A one-dimensional atom A₂BC with contact forces

The real line holds two bosons A of mass 2 and charge −1, one particle B of mass 3 and charge 1 and a fixed centre C of charge 1. H = Σpᵢ²/2mᵢ + Σgᵢⱼδ(xᵢ − xⱼ) over six pairs (ħ = 1), with the charges' products g(AA) = 1, g(AB) = −1, g(AC) = −1 and g(BC) = 1. Is A₂BC stable, and where is the bottom E of its spectrum?

Decimal bounds, including those on the margin of stability, are rounded outwards (lower ones down, upper ones up). Percentages come from the printed bounds.

A pair of reduced mass μ has the cusp exp(−κ|x|), with κ = −μg: κ(AA) = −1 × 1 = −1, κ(AB) = 1 × 6/5 = 6/5, κ(AC) = 1 × 2 = 2 and κ(BC) = −1 × 3 = −3. So AB is bound at −½ × 6/5 × 1 = −3/5 and AC is bound at −½ × 2 × 1 = −1.

Share each particle's kinetic energy equally among its attractive pairs (two for A, two for B), which then have reduced masses μ(AB) = 12/5 and μ(AC) = 4. Dropping the AA and BC repulsion leaves E ≥ −Σμg²/2 = −32/5 = −6.4000.

Barta: E is at least the least Hψ/ψ of any positive ψ. The product ψ of the six cusps cancels every δ, and decays in each gap at the rate a = Σκ of the pairs spanning it. With vᵢ = −∂ᵢ ln ψ/mᵢ, the six orderings up to reflection have
ordering | a | v | Hψ/ψ = −Σ½mv²
AABC | 11/5, 32/5, 1 | −11/10, −21/10, 9/5, 0 | −121/100 − 441/100 − 243/50 = −262/25
AACB | 11/5, 32/5, −3/5 | −11/10, −21/10, 0, −1/5 | −121/100 − 441/100 − 3/50 = −142/25
ABAC | 11/5, −4/5, 1 | −11/10, 1, −9/10, 0 | −121/100 − 3/2 − 81/100 = −88/25
ABCA | 11/5, −4/5, 11/5 | −11/10, 1, 0, 11/10 | −121/100 − 3/2 − 121/100 = −98/25
ACAB | 11/5, −4/5, −3/5 | −11/10, 0, −1/10, −1/5 | −121/100 − 1/100 − 3/50 = −32/25
BAAC | −3/5, −4/5, 1 | 1/5, 1/10, −9/10, 0 | −3/50 − 1/100 − 81/100 = −22/25
The least value, in AABC, proves E ≥ −262/25 = −10.4800. The rate between AB and AC is −4/5, so ψ is not normalizable and is no trial state.

The v need not be a gradient. Squaring ∂ᵢ + mᵢvᵢ proves E ≥ −max Σ½mv² whenever the separation speeds of two neighbours, before and after their exchange, add up to at least −2g: −2 for AA, 2 for AB, 2 for AC and −2 for BC. The centre C keeps v = 0. The optimum rounds to this, with v reversed and negated in mirror images.
ordering | v | Σ½mv²
AABC | −0.21, −1.21, 0.94, 0 | 2.8336
AACB | −0.58, −1.58, 0, 0 | 2.8328
ABAC | −1.28, −0.62, −0.77, 0 | 2.8079
ABCA | −0.89, 0.59, 0, 1.23 | 2.82715
ACAB | −1.16, 0, 0.42, 0.94 | 2.8474
BAAC | −1.18, 0.16, −0.84, 0 | 2.8198
In ABCA, for instance, AB has 1.48 + 0.52 = 2 with BACA, BC has −0.59 − 0.59 = −1.18 with ACBA and CA has 1.23 + 0.77 = 2 with ABAC. Hence E ≥ −2.8474.

For an upper bound, let the rate in a gap depend freely on the two groups that it separates: a = 2.1 for A–ABC, 1.5 for B–A₂C, 3 for C–A₂B, 5.4 for A₂–BC and 1.4 for AB–AC.
ordering | probability, rounded to sum to 1 | v | Σ½mv² | contacts Σga
AABC | 0.0393 | −1.05, −1.65, 0.8, 0 | 4.785 | 2.1 − 5.4 + 3 = −0.3
AACB | 0.0785 | −1.05, −1.65, 0, 0.5 | 4.200 | 2.1 − 5.4 + 1.5 = −1.8
ABAC | 0.1514 | −1.05, 7/30, −0.8, 0 | 1.824 | −2.1 − 1.4 − 3 = −6.5
ABCA | 0.2162 | −1.05, 7/30, 0, 1.05 | 2.287 | −2.1 + 1.4 − 2.1 = −2.8
ACAB | 0.3027 | −1.05, 0, −0.05, 0.5 | 1.480 | −2.1 − 1.4 − 1.5 = −5
BAAC | 0.2119 | −0.5, 0.05, −0.8, 0 | 1.018 | −1.5 + 1.4 − 3 = −3.1
The unrounded entries give E ≤ −1.9613, and sums of 3, 8 and 24 such functions, with identical particles told apart and then symmetrized, give −2.0378, −2.1072 and −2.1268 (1.4 s).

Against E ≤ −2.1268, relative gaps are 201% for shared kinetic energy, 393% for Barta and 33% for the unrounded v, whose bound is −2.8300 (20 ms). Dropping the AA repulsion lowers that to −3.696. Dropping the BC repulsion lowers that to −3.203. Uncertified, the optimum's multipliers (and the trial state) give probability 0.180 (0.293) to ACAB, 0.284 (0.216) to ABCA and 0.117 (0.162) to ABAC, the trial state's three likeliest orderings, while ⟨δ⟩ is 0.53 (0.58) for AA, 1.32 (1.04) for AB, 1.77 (1.59) for AC and under 0.01 (0.44) for BC.

The same bound on the fragments gives thresholds of at least −1.7797 for A + ABC, −8/5 for AB + AC, at least −1.3889 for B + A₂C, at least −1.0020 for C + A₂B and 0 for A₂ + BC. So A₂BC is stable, by at least 0.3471, or about 16% of |E|.